Two electrons in an elliptic quantum dot

Two electrons in a trap with frequencies 1 and 1.2 have the relative Hamiltonian H = p² + ¼[x² + 1.44y²] + λ/r on ℝ², in oscillator units, with λ = 2. E₁ ≤ E₂ ≤ … are its singlet levels that are odd in x and odd in y.

Bounds, including ρ, are rounded outwards (lower ones down, upper ones up). Gaps come from the printed numbers.

At λ = 0, the levels (i + ½) + 1.2(j + ½), with i odd and j odd, begin with 3.3 at (1, 1), 5.3 at (3, 1), 5.7 at (1, 3), 7.3 at (5, 1) and 7.7 at (3, 3). The tangent 2/r ≥ 3/2.5 − r²/2.5³ takes 0.2560 off each squared trap frequency, leaving modes 0.8626 and 1.0881. So E₁ ≥ 4.126 from 1.2000 + 1.5 × 0.8626 + 1.5 × 1.0881 and E₂ ≥ 5.851 from 1.2000 + 3.5 × 0.8626 + 1.5 × 1.0881.

Trial functions are rᵏ sin lθ exp(−0.275r²), with θ the angle from the x axis and |l| ≤ k ≤ D. H sends rᵏ to (l² − k²)rᵏ⁻² + λrᵏ⁻¹ + (1.1k + 1.1)rᵏ + (0.0575 − 0.11 cos²θ)rᵏ⁺², and between l = 2, 4 and 6, cos²θ has diagonal 1/2, 1/2, 1/2 and couplings 1/4 and 1/4.

Levels rise with λ, and if Eₙ₊₁ ≥ ρ, a state with mean η < ρ and variance σ² proves Eₙ ≥ η − σ²/(ρ − η). So start from E₅ ≥ 7.7, and raise λ while the Ritz value of E₄ (D = 28) stays under that.
λ | Ritz values just below η | η − σ²/(ρ − η) | from here on
1 | 3.78, 5.69, 6.11 | 7.6471 − (3.7×10⁻²⁵)/(7.7 − 7.6471) | E₄ ≥ 7.647

At λ = 2, take ρ = 7.647. On the lowest three Ritz vectors, each negative eigenvalue μ of H − ρ against (H − ρ)² gives one of Lehmann's lower bounds ρ + 1/μ, from E₃ down. E₁'s gap is relative to its Coulomb shift 0.941.
D | functions | E₃ | E₂ | E₁ | σ² for E₁ | gap | time
4 | 4 | [6.481, 6.531] | [6.038, 6.135] | [4.24045, 4.24117] | 0.0023 | 0.077% | 6 ms
6 | 9 | [6.5073, 6.5085] | [6.0671, 6.0704] | [4.2405825, 4.2405885] | 2.0×10⁻⁵ | 0.00064% | 8 ms
8 | 16 | [6.508186, 6.508200] | [6.069076, 6.069120] | [4.240585098, 4.240585134] | 1.2×10⁻⁷ | 3.8×10⁻⁶% | 10 ms
For E₁ alone, ρ = 5.851 would have served too. E₁'s trial state has weights 0.9900, 0.0100 in l = 2, 4, and under 0.0001 in each other l.